Sums of squares for the gap of a qubit chain with a matrix-product ground state

On an infinite chain with the states |0⟩, |1⟩, Ω has amplitudes ⋯A(s₁)A(s₂)⋯, where
A(0) = [[2,1], [2,1]]
A(1) = [[1,1], [2,1]]
In H = Σhᵢ, each h projects 3 adjacent sites on the kernel of their density matrix in Ω. Bound the bulk gap Δ.

All bounds are rounded outwards (lower ones down, upper ones up). The percentage width comes from the printed bounds.

The entries of A(s₁)A(s₂)A(s₃) give the 3-site states that occur in Ω:
(1,1): 18|000⟩ + 12|001⟩ + 14|010⟩ + 10|011⟩ + 12|100⟩ + 8|101⟩ + 10|110⟩ + 7|111⟩
(1,2): 9|000⟩ + 9|001⟩ + 7|010⟩ + 7|011⟩ + 6|100⟩ + 6|101⟩ + 5|110⟩ + 5|111⟩
(2,1): 18|000⟩ + 12|001⟩ + 14|010⟩ + 10|011⟩ + 18|100⟩ + 12|101⟩ + 14|110⟩ + 10|111⟩
(2,2): 9|000⟩ + 9|001⟩ + 7|010⟩ + 7|011⟩ + 9|100⟩ + 9|101⟩ + 7|110⟩ + 7|111⟩
They span 4 of 8 dimensions. Products of length 2 span all 2×2 matrices and 3 sites have exactly 4 zero-energy states. So on any longer stretch those differ only by their end indices, and Ω is the infinite chain's only one. The range of h is the orthogonal complement, spanned by these vectors:
|000⟩ − |001⟩ − |010⟩ + |011⟩ + |100⟩ − |101⟩ − 2|110⟩ + 2|111⟩
|000⟩ + |001⟩ − |010⟩ − 2|011⟩ − |100⟩ − |101⟩ + |110⟩ + 2|111⟩
|000⟩ − |001⟩ − 2|010⟩ + 2|011⟩ − |100⟩ + |101⟩ + 2|110⟩ − 2|111⟩
|000⟩ + 2|001⟩ − |010⟩ − 2|011⟩ + 2|100⟩ + 2|101⟩ − 2|110⟩ − 4|111⟩

The transfer map E(X) = ΣA(s)XA(s)ᵀ is [[5,3,3,2], [6,3,4,2], [6,4,3,2], [8,4,4,2]] on X₁₁,X₁₂,X₂₁,X₂₂. From (x + 1)(x³ − 14x² − 9x + 2) = 0 its top eigenvalue is λ = 14.61, with left eigenvector L = [[1,0.5735], [0.5735,0.3406]] and right R = [[1,1.147], [1.147,1.362]]. The next in modulus is −1, so the correlation length is 0.373.

One site has density matrix [[0.610,0.488], [0.488,0.390]]. A single mode Σₓe^(ikx)(Oₓ − ⟨O⟩)Ω is orthogonal to Ω, so Δ is at most its energy f/S, where f and S are the Fourier sums over all x of ⟨O₀†HOₓ⟩ and of the connected Cₓ = ⟨O₀†Oₓ⟩. Cₓ and S come from unrounded values. Leaving out each O that repeats a bound:
O | ⟨O⟩ | C₀, C₁, C₂ | f | k | S | Δ ≤
|0⟩⟨0| | 0.610 | 0.238, 0.00397, −0.000208 | 0.2419 + 0.06394 cos k + 0.001627 cos 2k | π | 0.2296 | 0.783
|0⟩⟨1| | 0.488 | 0.153, −0.00390, 0.000278 | 0.1544 + 0.02882 cos k + 0.0003486 cos 2k | π | 0.1609 | 0.783
|1⟩⟨0| | 0.488 | 0.372, −0.00390, 0.000278 | 0.374 + 0.0782 cos k + 0.00163 cos 2k | π | 0.380 | 0.783
Optimizing a plane wave of one tensor B that replaces the A's on 1, 2, 3, 4, 5, 6 sites (4, 8, 16, 32, 64, 128 parameters, 0.08 s) gives Δ ≤ 0.781852, 0.781844, 0.781844, 0.781844, 0.781844, 0.781844 at k = π.

A short certificate, checked exactly, is M = 0.5{h₁,h₂} + 0.5{h₂,h₃} + {h₁,h₃} + 0.07h₁ + 0.15h₂ + 0.07h₃ ≥ 0, with h² = h. The anticommutators have total weight 1 at each distance up to 2, as in H², and farther terms commute and have products ≥ 0. So the translates of M add up to at most H² − 0.71H, and Δ ≥ 0.71.

Lower bounds. Let εₘ be the least nonzero level of m consecutive terms with open ends. Terms more than 2 apart commute, so their products are ≥ 0, and ‖h‖ ≤ 1. Squaring the block and adding its translates, as Knabe did, then gives Δ ≥ (mεₘ − 2²)/(m − 2). Gosset and Mozgunov's weights j(m + 1 − j) on the terms give (16/13)(ε₇ − 31/48) at m = 7. More flexibly, a semidefinite program makes Σᵢⱼhᵢhⱼ/(m − |i − j|) − γΣhᵢ/m + Y⊗1 − 1⊗Y ≥ 0 on the block, where Y acts on the excited states of m − 1 terms, within each class of strings that they connect. Over all translates Y cancels and only distant products are missing, so H² ≥ γH and Δ ≥ γ.
m | largest matrix | εₘ ≥ | Knabe | Gosset–Mozgunov | unknowns in Y | γ | seconds
3 | 32 | 0.7901 | none | none | 78 | 0.781755 | 0.02
4 | 64 | 0.7880 | none | none | 406 | 0.781842 | 0.1
5 | 128 | 0.7864 | none | none | – | not run | 0.01
6 | 256 | 0.7855 | 0.178 | none | – | not run | 0.04
7 | 512 | 0.7848 | 0.298 | 0.171 | – | not run | 0.2

What mattered at m = 4. Each version of that inequality is limited by a worst block state (uncertified), whose products at distance 0, 1, … add up to about the best γ, in units of its energy. With Y = 0 it has 16, 34, 34, 16% of its energy on successive terms, whereas Y forces equal shares.
version | products by distance | γ
Y = 0 | 1.000, −0.288, 0.008, ≈0 | 0.720
no products beyond distance 2 | 1.000, −0.223, 0.005 | 0.781828
full | 1.000, −0.223, 0.005, ≈0 | 0.781842

So 0.781842 ≤ Δ ≤ 0.781844, a width of under 0.001% of the upper bound. A ring of 14 sites has gap 0.781844 (uncertified).